Grand potential of free fermions on the square lattice with two types of bond at T = 1

The infinite square lattice has sites A and B in each cell (r₁,r₂). With a bare letter meaning cell 0, the bonds of type 1 are the translates of A–A(0,1), A–B and B–B(0,1); those of type 2 are the translates of A–B(−1,0). Spinless fermions hop with the one-particle matrix h, whose elements are −2 on type 1 and −1 on type 2, with site energies −1 measured from the chemical potential. With Boltzmann's constant 1, bound W = −1/2 − T ln 2 − Ω, where Ω is the grand potential per site.

Bounds are rounded outwards (lower ones down, upper ones up), and the gaps between them come from the printed numbers.

Over h's eigenvalues ε, Ω = ⟨ε⟩/2 − T⟨ln 2cosh(ε/2T)⟩. So W is the mean of g(x) = ln cosh((1/2)√x) over the spectrum of x = h². As a sum of T ln(1 + x/ν²) over Matsubara frequencies ν, g has derivatives of alternating sign. The largest absolute row sum of h is 8, so x ≤ 64.

Summing the squares in a row of hᵏ gives the diagonal of h²ᵏ.
h²: 3×2² + 2×1² = 14; h⁴: 14² + 2×8² + 7×4² + 3×2² = 448; h⁶: 66² + 2×60² + 40² + 36² + 4×24² + 10×12² + 2×8² + 2×6² + 4² + 2² = 18416; h⁸: 448² + 2×336² + 248² + 2×224² + 2×208² + 2×192² + 136² + 2×128² + 2×96² + 2×64² + 10×48² + 6×32² + 5×16² + 8² + 2×4² = 857056.

For k = 0, 1, …, the moments mₖ = ⟨xᵏ⟩ begin 1, 14, 448, 18416, 857056, 42954304, 2259652096, 122914050560. The means of (64 − x)xᵏ begin 50, 448, 10256, 321568, 11897280, 489423360.

A Gauss, Radau or Lobatto rule replaces the spectrum by a few weighted nodes with the same moments up to order K, fixing none, one or both ends of x's range as nodes. The others are the roots of a polynomial that is orthogonal under the weight which vanishes at those ends. The rule integrates a Hermite interpolant of g, whose remainder has one sign, so rules with a node at 0 give lower bounds and the others upper bounds.
K = 1: Lobatto gives (25/32) g(0) + (7/32) g(64), so W ≥ 0.723.
   Gauss gives g(14), so W ≤ 1.202.
K = 2: Radau gives (9/16) g(0) + (7/16) g(32), so W ≥ 0.935.
   Radau gives (625/688) g(224/25) + (63/688) g(64) ≈ 0.7744 + 0.3028, so W ≤ 1.078.
K = 3: Lobatto gives 0.47548 g(0) + 0.47606 g(641/28) + 0.048463 g(64) ≈ 0 + 0.813 + 0.160, so W ≥ 0.973.
   Gauss, from the roots of 21x² − 1012x + 4760, gives 0.7683 g(5.283) + 0.2317 g(42.91) ≈ 0.424 + 0.599, so W ≤ 1.023.
K = 4: Radau, from the roots of 595x² − 39046x + 466792, gives 0.4000 g(0) + 0.4664 g(15.72) + 0.1336 g(49.90) ≈ 0 + 0.610 + 0.379, so W ≥ 0.989.
   Radau, from the roots of 3251x² − 119622x + 404968, gives 0.6829 g(3.772) + 0.2863 g(33.02) + 0.03078 g(64) ≈ 0.2813 + 0.6250 + 0.1018, so W ≤ 1.009.
K = 5: Lobatto, from the roots of 151863x² − 7937422x + 72705176, gives 0.3518 g(0) + 0.444862 g(11.8435) + 0.181736 g(40.4235) + 0.021639 g(64) ≈ 0 + 0.47115 + 0.45208 + 0.07156, so W ≥ 0.9947.
   Gauss, from the roots of 46677x³ − 3823746x² + 73274680x − 172410944, gives 0.60524 g(2.7285) + 0.3095 g(24.97) + 0.085216 g(54.226) ≈ 0.18650 + 0.56084 + 0.25474, so W ≤ 1.0021.

Gaps are relative to the last row's midpoint, W ≈ 0.999, and some odd K are skipped.
K | W ≥ | W ≤ | gap/W
6 | 0.9971 | 1.0001 | 0.30%
7 | 0.9979 | 0.9992 | 0.13%
8 | 0.99830 | 0.99880 | 0.050%
10 | 0.998505 | 0.998595 | 0.0090%
12 | 0.998539 | 0.998556 | 0.0017%
14 | 0.9985456 | 0.9985487 | 0.00031%
16 | 0.99854680 | 0.99854739 | 5.9×10⁻⁵%
These rules and 20 exact moments took 0.09 s. The high-temperature series begins 7/4 − 7/3 + 1151/180 − 455311/20160 ≈ −16.77, with growing terms. Over a range of T, K = 8 gives:
T | W ≥ | W ≤
4 | 0.406182 | 0.406183
2 | 0.693293 | 0.693295
1 | 0.99830 | 0.99880
1/2 | 1.2242 | 1.2340
1/4 | 1.352 | 1.388

Now reverse the hopping's sign on the B–B(0,1) bonds.
h²: 3×2² + 2×1² = 14; h⁴: 14² + 5×4² + 3×2² = 288; h⁶: 3×40² + 34² + 20² + 2×12² + 4×8² + 2×6² + 7×4² + 2² = 7088.
The moments become 1, 14, 288, 7088, 192480, 5542464, …, first differing at m₂. With the same K for both models, it takes K = 2 to prove that this lowers Ω, by W ≥ 1.0788 against the old bound to more digits, W ≤ 1.0773.